Energy bounds for the spin-½ Ising–XX chain with bonds from the substitution A → ABBB, B → AA

An infinite chain has spins Sₙ of length ½ (ħ = 1). A bond of type A adds SᶻₙSᶻₙ₊₁ to H, and one of type B adds 0.25 (SˣₙSˣₙ₊₁ + SʸₙSʸₙ₊₁). The letters are those of the infinite word that A → ABBB, B → AA generates. Bound the ground-state energy per site, e.

Bounds are rounded outwards (lower ones down, upper ones up). Gaps come from the printed bounds.

The word begins ABBBAAAAAAABBBABBBABBBAB. The letter counts transform by [[1, 2], [3, 0]], with leading eigenvalue 3, so A and B have frequencies 1/2 and 1/2. Counting longer words in the substituted ones gives theirs likewise. Share each term equally among the windows of three spins that hold it. H is the sum of the windows' operators, so e is at least the mean of their lowest levels.

bonds | frequency | operator | lowest level
AA | 1/3 | 0.5 Sᶻ₁Sᶻ₂ + 0.5 Sᶻ₂Sᶻ₃ | −0.25
AB | 1/6 | 0.5 Sᶻ₁Sᶻ₂ + 0.125 (Sˣ₂Sˣ₃ + Sʸ₂Sʸ₃) | −√5/16 ≈ −0.1398
BA | 1/6 | 0.125 (Sˣ₁Sˣ₂ + Sʸ₁Sʸ₂) + 0.5 Sᶻ₂Sᶻ₃ | −√5/16 ≈ −0.1398
BB | 1/3 | 0.125 (Sˣ₁Sˣ₂ + Sʸ₁Sʸ₂) + 0.125 (Sˣ₂Sˣ₃ + Sʸ₂Sʸ₃) | −√2/16 ≈ −0.0884

So e ≥ −0.1594.

On four spins equal shares give −0.1608. Shares may depend on the word, if they still add up along the chain. These optimized and rounded ones do better:

bonds | frequency | operator | lowest level
AAA | 5/18 | Sᶻ₂Sᶻ₃ | −0.25
AAB | 1/18 | 0.6 Sᶻ₂Sᶻ₃ + 0.05 (Sˣ₃Sˣ₄ + Sʸ₃Sʸ₄) | −√37/40 ≈ −0.1521
ABB | 1/6 | 0.4 Sᶻ₁Sᶻ₂ + 0.15 (Sˣ₂Sˣ₃ + Sʸ₂Sʸ₃) + 0.05 (Sˣ₃Sˣ₄ + Sʸ₃Sʸ₄) | −0.1394
BAA | 1/18 | 0.05 (Sˣ₁Sˣ₂ + Sʸ₁Sʸ₂) + 0.6 Sᶻ₂Sᶻ₃ | −√37/40 ≈ −0.1521
BAB | 1/9 | 0.05 (Sˣ₁Sˣ₂ + Sʸ₁Sʸ₂) + 0.2 Sᶻ₂Sᶻ₃ + 0.05 (Sˣ₃Sˣ₄ + Sʸ₃Sʸ₄) | −√2/20 ≈ −0.0707
BBA | 1/6 | 0.05 (Sˣ₁Sˣ₂ + Sʸ₁Sʸ₂) + 0.15 (Sˣ₂Sˣ₃ + Sʸ₂Sʸ₃) + 0.4 Sᶻ₃Sᶻ₄ | −0.1394
BBB | 1/6 | 0.05 (Sˣ₁Sˣ₂ + Sʸ₁Sʸ₂) + 0.15 (Sˣ₂Sˣ₃ + Sʸ₂Sʸ₃) + 0.05 (Sˣ₃Sˣ₄ + Sʸ₃Sʸ₄) | −√13/40 ≈ −0.0901

So e ≥ −0.1557.

On five spins equal shares give −0.1560. These optimized and rounded ones do better:

bonds | frequency | operator | lowest level
AAAA | 2/9 | 0.5 Sᶻ₂Sᶻ₃ + 0.5 Sᶻ₃Sᶻ₄ | −0.25
AAAB | 1/18 | 0.38 Sᶻ₂Sᶻ₃ + 0.01 (Sˣ₄Sˣ₅ + Sʸ₄Sʸ₅) | −0.1
AABB | 1/18 | 0.12 Sᶻ₁Sᶻ₂ + Sᶻ₂Sᶻ₃ + 0.24 (Sˣ₃Sˣ₄ + Sʸ₃Sʸ₄) + 0.13 (Sˣ₄Sˣ₅ + Sʸ₄Sʸ₅) | −0.3586
ABBB | 1/6 | 0.01 (Sˣ₄Sˣ₅ + Sʸ₄Sʸ₅) | −0.005
BAAA | 1/18 | 0.38 Sᶻ₃Sᶻ₄ | −0.095
BABB | 1/9 | 0.06 (Sˣ₁Sˣ₂ + Sʸ₁Sʸ₂) + 0.5 Sᶻ₂Sᶻ₃ + 0.2 (Sˣ₃Sˣ₄ + Sʸ₃Sʸ₄) + 0.13 (Sˣ₄Sˣ₅ + Sʸ₄Sʸ₅) | −0.2139
BBAA | 1/18 | 0.12 (Sˣ₁Sˣ₂ + Sʸ₁Sʸ₂) + 0.24 (Sˣ₂Sˣ₃ + Sʸ₂Sʸ₃) + Sᶻ₃Sᶻ₄ + 0.12 Sᶻ₄Sᶻ₅ | −0.3538
BBAB | 1/9 | 0.12 (Sˣ₁Sˣ₂ + Sʸ₁Sʸ₂) + 0.18 (Sˣ₂Sˣ₃ + Sʸ₂Sʸ₃) + 0.5 Sᶻ₃Sᶻ₄ + 0.05 (Sˣ₄Sˣ₅ + Sʸ₄Sʸ₅) | −0.2036
BBBA | 1/6 | 0 | 0

So e ≥ −0.1532.

From above, cut the chain into blocks in symmetrized ground states, so that cut bonds average to zero. For example, open blocks have ground energies −0.250 for A, −0.125 for B, −0.750 for AAA, −0.530 for AAB, −0.388 for ABB, −0.354 for BAB and −0.280 for BBB. Optimized cuts give e ≤ −0.104 for blocks of up to 2 spins, −0.133 for 4, −0.134 for 6, −0.1482 for 8, −0.1489 for 10, −0.1492 for 12 and −0.1494 for 14. With up to six, the main blocks are ABBBA (33% of the spins), BBABB (22%) and AAAAA (22%). After 6 substitutions A and B become blocks of 862 and 596 spins that tile the chain with the frequencies of A and B. On them, matrix-product states of bond dimension 16 have energies of at most −136.073 and −83.569, so the mean energy over the mean length gives e ≤ −0.15064.

In the optimized lower bounds below, each window may pass to the next any operator on their common spins, which can beat the shares printed above. A gap is the distance to −0.15064, as a fraction of |e| ≈ 0.15064.

spins | words | equal shares | gap | optimized | gap | time
3 | 4 | −0.1594 | 5.8% | −0.1594 | 5.8% | 0.1 s
4 | 7 | −0.1608 | 6.7% | −0.1549 | 2.8% | 0.3 s
5 | 9 | −0.1560 | 3.6% | −0.1517 | 0.70% | 0.7 s
6 | 11 | −0.1562 | 3.7% | −0.15159 | 0.63% | 2 s

Hence −0.15159 ≤ e ≤ −0.15064. The lower bound comes from the optimized windows of six spins in this table, by a separate certificate that is not printed.